Local energies of the spin-1 Heisenberg chain with a field along z

Each site n ∈ ℤ has a spin Sₙ of length 1 (ħ = 1), and

H = Σₙ [Sₙ·Sₙ₊₁ − 0.5 Sᶻₙ].

Bound the ground-state energy per site, e, by Barta's inequality with Jastrow functions.

Bounds are rounded outwards (lower ones down, upper ones and ⟨H⟩ up), but a fraction's decimal after ≈ is rounded to the nearest. Gaps come from the printed bounds.

Turning S₁, S₃, … by π about z leaves no positive off-diagonal element. The ground state is then nonnegative, so for any ψ > 0, e is an average of the local energy Hψ/ψ per site over configurations, and at least its minimum. For spins of length s and z component m, put ψ = φ Π √binomial(2s, s + m). A step from m to m ± 1 then contributes s ∓ m in place of a square root. In patterns, +, 0 and − are m = 1, 0 and −1.

For φ = 1 the local energy is 0.5 on the repeated pattern +, −1 on 0, 1.5 on −, −1.25 on +0, −3 on +−, −2.125 on +0+− and −1.875 on +−0−, and a search of all patterns finds nothing lower than −3.

For φ = Πₙ u^((Sᶻₙ)²), lowering Sᶻₙ and raising Sᶻₙ₊₁ multiplies φ by u^(−2Sᶻₙ + 2Sᶻₙ₊₁ + 2) (with the values before the move).

pattern | local energy | at u = 7/5
+ | 0.5 | 0.5000
0 | −u² | −1.9600
− | 1.5 | 1.5000
+0 | −1.25 | −1.2500
+− | −1 − 2u⁻² | −2.0204
+0+− | −1.125 − u⁻² | −1.6352

Each piece of the local energy depends on at most two consecutive spins, so a configuration is a path through overlapping words, and the lowest is a cycle. The table shows a few, including the lowest from a search of them all, the pattern +−, so e ≥ −99/49 ≈ −2.0204. In units of 1/2450, the pieces that depend on a word's last spin and on none later add up to 1225 on ++, −2450 on +0, −3725 on +−, −3675 on 0+, −4802 on 00, −1225 on 0−, −6175 on −+, −2450 on −0, 3675 on −−. With V equal to 0 on +, 0 on 0, −1225 on −, adding V(word without its first spin) − V(word without its last) brings each to −4950 or more.

For φ = Πₙ u^(SᶻₙSᶻₙ₊₁), lowering Sᶻₙ and raising Sᶻₙ₊₁ multiplies φ by u^(−Sᶻₙ₋₁ + Sᶻₙ − Sᶻₙ₊₁ + Sᶻₙ₊₂ − 1).

pattern | local energy | at u = 9/14
+ | 0.5 | 0.5000
0 | −u⁻¹ | −1.5556
− | 1.5 | 1.5000
+0 | −0.25 − u | −0.8929
+− | −1 − 2u³ | −1.5313
++0− | −0.875 − 0.25u⁻² | −1.4799

With words of four spins, the search finds no cycle below the pattern 0, so e ≥ −14/9 ≈ −1.5556.

For φ = Πₙ u^((Sᶻₙ)²) v^(SᶻₙSᶻₙ₊₁) w^(SᶻₙSᶻₙ₊₂) t^(SᶻₙSᶻₙ₊₃), lowering Sᶻₙ and raising Sᶻₙ₊₁ multiplies φ by u^(−2Sᶻₙ + 2Sᶻₙ₊₁ + 2) v^(−Sᶻₙ₋₁ + Sᶻₙ − Sᶻₙ₊₁ + Sᶻₙ₊₂ − 1) w^(−Sᶻₙ₋₂ + Sᶻₙ₋₁ − Sᶻₙ₊₂ + Sᶻₙ₊₃) t^(−Sᶻₙ₋₃ + Sᶻₙ₋₂ − Sᶻₙ₊₃ + Sᶻₙ₊₄).

pattern | local energy | at u = 22/25, v = 12/23, w = 19/22, t = 13/14
+ | 0.5 | 0.5000
0 | −u²v⁻¹ | −1.4843
− | 1.5 | 1.5000
+0 | −0.25 − vw⁻²t² | −0.8531
+− | −1 − 2u⁻²v³w⁻⁴t⁴ | −1.4902
++0−−0 | 1/3 − (2/3)v⁻²wt² | −1.4904
+0−+−0 | −1/3 − (2/3)u⁻²v²t⁻² − (1/3)(v⁻¹w³t⁻⁴ + w⁻¹t²) | −1.4915
++−+−0+0−+−++−− | −11/30 − (4/15)(u⁻²v⁻¹w⁴t⁻² + u⁻²vt + u⁻²v²w⁻¹t⁻¹ + u⁻²v³w⁻¹t⁻³) − (2/15)(v⁻¹w³t⁻⁴ + w⁻¹t³) | −1.4920

With words of eight spins, the search finds no cycle below the pattern ++−+−0+0−+−++−−, so e ≥ −1.4920.

A matrix-product state of bond dimension 32 gives e ≤ −1.403. Each row below optimizes one factor for every product of z components of its type, but for the conserved total, whose factor affects only ⟨H⟩ and is tuned for that. The factors printed above were simplified, so a row of the same type can do better. A gap is the distance to −1.403 as a fraction of |e| ≈ 1.403.

products | factors | e ≥ | gap | some lowest patterns | ⟨H⟩ in ψ | time without ⟨H⟩
one site | 1 | −2.00001 | 43% | 0, +− | −0.922 | 0.01 s
pairs, distance ≤ 1 | 2 | −1.544 | 10% | 0, +−, ++−− | −1.305 | 0.01 s
pairs, distance ≤ 2 | 3 | −1.544 | 10% | 0, +−, ++−− | −1.290 | 0.01 s
pairs, distance ≤ 3 | 4 | −1.490 | 6.2% | 0, +−, ++0−−0 | −1.347 | 0.06 s
pairs, distance ≤ 4 | 5 | −1.490 | 6.2% | 0, +−, ++0−−0 | not computed | 0.4 s
degree ≤ 4, distance ≤ 2 | 13 | −1.50001 | 6.9% | 0, +−, ++−− | −1.248 | 0.1 s
degree ≤ 4, distance ≤ 3 | 26 | −1.451 | 3.4% | +−, +0+−−, +++−−− | −1.352 | 0.8 s

So local energies and that state give −1.451 ≤ e ≤ −1.403. The lower bound comes from the optimized factors of the row “degree ≤ 4, distance ≤ 3”, by a separate certificate that is not printed. For comparison, locally translation-invariant density matrices on five spins give e ≥ −1.437 (0.4 s), a gap of 0.034, which is 1.4 times narrower than the 0.048 of local energies. Altogether, with those density matrices, −1.437 ≤ e ≤ −1.403.